Casimir bounds for a Heisenberg magnet in a field on an infinite decorated chain of four sites per cell

Site i has spin sᵢ and spin vector Sᵢ (ħ = 1). H is the sum of h over all shifts of the site numbers by multiples of 4. Enclose the ground-state energy per cell, e₀, for
  h = 2S₁·S₂ + S₁·S₅ + 2S₂·S₄ + S₂·S₅ + S₃·S₄ + 2S₃·S₅ + S₄·S₆ + 2S₄·S₈ − 14(S₁ᶻ + S₂ᶻ + S₃ᶻ + S₄ᶻ), with all spins 3/2

Bounds are rounded outwards (lower ones down, upper ones up). Percentages come from the rounded numbers as printed.

Giving each term its own lowest eigenvalue, e₀ ≥ −129. Larger blocks can do better, and the addition of angular momenta solves some of them. Translates of a term count as the same term.

Two groups of sites whose spins add up to p and q have, at total spin S, a scalar product of at least [S(S+1) − p(p+1) − q(q+1)]/2. When a block's field μ equals one of its allowed values of S, S(S+1)/2 − μS is least there. Allowing single bonds to take shares of the field, write h as the sum of the left sides in
  6(−S₃ᶻ) ≥ −9
  S₅·S₁ − (S₁ + S₅)ᶻ ≥ (2 − 2·(15/4))/2 − 1 = −15/4
  S₅·S₂ − 2(S₂ + S₅)ᶻ ≥ (6 − 2·(15/4))/2 − 4 = −19/4
  S₅·S₃ − 2(S₃ + S₅)ᶻ ≥ −19/4
  S₅·S₃ − 3(S₃ + S₅)ᶻ ≥ (12 − 2·(15/4))/2 − 9 = −27/4
  S₁·S₂ − 2(S₁ + S₂)ᶻ ≥ −19/4
  S₁·S₂ − 3(S₁ + S₂)ᶻ ≥ −27/4
  S₆·S₄ − 3(S₄ + S₆)ᶻ ≥ −27/4
  2[S₂·S₄ − 2(S₂ + S₄)ᶻ] ≥ 2[(6 − 2·(15/4))/2 − 4] = −19/2
  S₃·S₄ − 3(S₃ + S₄)ᶻ ≥ −27/4
  2[S₈·S₄ − (S₄ + S₈)ᶻ] ≥ 2[(2 − 2·(15/4))/2 − 1] = −15/2
The shared terms add up: −6 − 1·2 − 1·3 − 1·3 = −14 for S₃ᶻ; −1·2 − 1·2 − 1·2 − 1·3 − 1·2 − 1·3 = −14 for S₁ᶻ; −1·2 − 1·2 − 1·3 − 1·3 − 2·2 = −14 for S₂ᶻ; 1 + 1 = 2 for S₃·S₅, S₁·S₂; −1·3 − 2·2 − 1·3 − 2·2 = −14 for S₄ᶻ. So e₀ ≥ −71.

If the spins of two groups of sites add up to p ≥ q, the scalar product of their spin vectors is at least −q(p + 1). Allowing stars (a site with some of its neighbours), write h as the sum of the left sides in
  (7/2)(−S₃ᶻ) ≥ −21/4
  (1/3)[S₅·S₁ − 2(S₁ + S₅)ᶻ] ≥ (1/3)[(6 − 2·(15/4))/2 − 4] = −19/12
  S₅·S₂ − 2(S₂ + S₅)ᶻ ≥ −19/4
  (2/3)[S₁·S₂ − 2(S₁ + S₂)ᶻ] ≥ (2/3)[(6 − 2·(15/4))/2 − 4] = −19/6
  (5/16)[S₆·S₄ − 2(S₄ + S₆)ᶻ] ≥ (5/16)[(6 − 2·(15/4))/2 − 4] = −95/64
  (29/16)[S₂·S₄ − 2(S₂ + S₄)ᶻ] ≥ (29/16)[(6 − 2·(15/4))/2 − 4] = −551/64
  (9/8)[S₈·S₄ − 2(S₄ + S₈)ᶻ] ≥ (9/8)[(6 − 2·(15/4))/2 − 4] = −171/32
  (2/3)[S₅·(S₁ + S₃) − (7/2)(S₁ + S₃ + S₅)ᶻ] ≥ (2/3)[(63/4 − 15/4 − 12)/2 − 49/4] = −49/6
  (4/3)[S₅·(S₃ + S₆) − (7/2)(S₃ + S₅ + S₆)ᶻ] ≥ (4/3)[(63/4 − 15/4 − 12)/2 − 49/4] = −49/3
  (1/2)[S₈·(S₄ + S₇) − (7/2)(S₄ + S₇ + S₈)ᶻ] ≥ (1/2)[(63/4 − 15/4 − 12)/2 − 49/4] = −49/8
  (1/2)[S₄·(S₃ + S₆) − (7/2)(S₃ + S₄ + S₆)ᶻ] ≥ −49/8
  (3/16)S₈·(S₄ + S₆ + S₁₀ + S₁₂) ≥ −(3/16)·(3/2)·7 = −63/32
Here −7/2 − (2/3)·(7/2) − (4/3)·(7/2) − (1/2)·(7/2) − (1/2)·(7/2) = −14 for S₃ᶻ; 1/3 + 2/3 = 1 for S₁·S₅; −(1/3)·4 − 1·2 − (2/3)·2 − (2/3)·7 − (4/3)·(7/2) = −14 for S₁ᶻ; −1·2 − (2/3)·2 − (5/16)·2 − (29/16)·2 − (4/3)·(7/2) − (1/2)·(7/2) = −14 for S₂ᶻ; 2/3 + 4/3 = 2 for S₁·S₂, S₃·S₅; 5/16 + 1/2 + 3/16 = 1 for S₄·S₆; −(5/16)·2 − (29/16)·2 − (9/8)·4 − (1/2)·7 − (1/2)·(7/2) = −14 for S₄ᶻ; 29/16 + 3/16 = 2 for S₂·S₄; 9/8 + 1/2 + (3/16)·2 = 2 for S₄·S₈; 1/2 + 1/2 = 1 for S₃·S₄. So e₀ ≥ −2205/32 ≥ −68.9063.

Over all pairs of a group with total spin S, Σ Sᵢ·Sⱼ = [S(S+1) − Σ sᵢ(sᵢ+1)]/2. Allowing fully connected groups, write h as the sum of the left sides in
  (11/3)(−S₃ᶻ) ≥ −11/2
  (13/12)[S₅·S₃ − 3(S₃ + S₅)ᶻ] ≥ (13/12)[(12 − 2·(15/4))/2 − 9] = −117/16
  (1/12)[S₁·S₂ − 2(S₁ + S₂)ᶻ] ≥ (1/12)[(6 − 2·(15/4))/2 − 4] = −19/48
  S₈·S₄ − 2(S₄ + S₈)ᶻ ≥ −19/4
  (13/24)[S₅·(S₃ + S₆) − (7/2)(S₃ + S₅ + S₆)ᶻ] ≥ (13/24)[(63/4 − 15/4 − 12)/2 − 49/4] = −637/96
  (3/8)[S₅·(S₃ + S₆) − (9/2)(S₃ + S₅ + S₆)ᶻ] ≥ (3/8)[(99/4 − 15/4 − 12)/2 − 81/4] = −189/32
  S₄·(S₂ + S₃) − (7/2)(S₂ + S₃ + S₄)ᶻ ≥ (63/4 − 15/4 − 12)/2 − 49/4 = −49/4
  S₁·S₂ + S₁·S₅ + S₂·S₅ − (7/2)(S₁ + S₂ + S₅)ᶻ ≥ (63/4 − 3·(15/4))/2 − 49/4 = −10
  (1/4)[S₄·S₆ + S₄·S₈ + S₆·S₈ − (5/2)(S₄ + S₆ + S₈)ᶻ] ≥ (1/4)[(35/4 − 3·(15/4))/2 − 25/4] = −15/8
  (3/4)[S₄·S₆ + S₄·S₈ + S₆·S₈ − (7/2)(S₄ + S₆ + S₈)ᶻ] ≥ (3/4)[(63/4 − 3·(15/4))/2 − 49/4] = −15/2
Here −11/3 − (13/12)·3 − (13/24)·(7/2) − (3/8)·(9/2) − 1·(7/2) = −14 for S₃ᶻ; 13/12 + 13/24 + 3/8 = 2 for S₃·S₅; −(13/12)·3 − (1/12)·2 − (13/24)·(7/2) − (3/8)·(9/2) − 1·7 = −14 for S₁ᶻ; 1/12 + 13/24 + 3/8 + 1 = 2 for S₁·S₂; −(1/12)·2 − (13/24)·(7/2) − (3/8)·(9/2) − 1·(7/2) − 1·(7/2) − (1/4)·(5/2) − (3/4)·(7/2) = −14 for S₂ᶻ; 1 + 1/4 + 3/4 = 2 for S₄·S₈, S₂·S₄; −1·4 − 1·(7/2) − (1/4)·5 − (3/4)·7 = −14 for S₄ᶻ; 1/4 + 3/4 = 1 for S₄·S₆. So e₀ ≥ −497/8 = −62.125. Allowing bipartite blocks (two groups with every bond between them) gains nothing.

For an upper bound, take the state, repeated every eight sites, with
  S₂ + S₈ (spin 3) and S₄ coupled to spin 7/2 up, with scalar product 0 and ⟨S₂ᶻ⟩ = ⟨S₈ᶻ⟩ = 4/3, ⟨S₄ᶻ⟩ = 5/6
  S₃ᶻ = S₅ᶻ = S₆ᶻ = S₇ᶻ = S₉ᶻ = 3/2
In a group of sites at its largest spin p, Sᵢ acts as sᵢ/p times the group's spin, and an inner bond gives sᵢsⱼ. The moments follow from a rule: if spins p and q are coupled to total spin S with Sᶻ = S, the first has the mean z component [S(S+1) + p(p+1) − q(q+1)]/(2S + 2). A bond between separate factors of the state gives ⟨Sᵢᶻ⟩⟨Sⱼᶻ⟩. Two cells give e₀ ≤ [2·(3/2)·(4/3) + (3/2)·(3/2) + (4/3)·(3/2) + (3/2)·(5/6) + 2·(9/4) + (5/6)·(3/2) + 2·(3/2)·(3/2) + (3/2)·(3/2) + 2·(3/2)·(4/3) + (3/2)·(3/2) + (3/2)·(4/3) + 2·(9/4) + (4/3)·(4/3) + 2·(4/3)·(5/6) − 14·11]/2 = −461/8 = −57.625.

Hence −62.125 ≤ e₀ ≤ −57.625, a gap of 7.8% of the trial energy's depth below the spectrum's mean (at 0).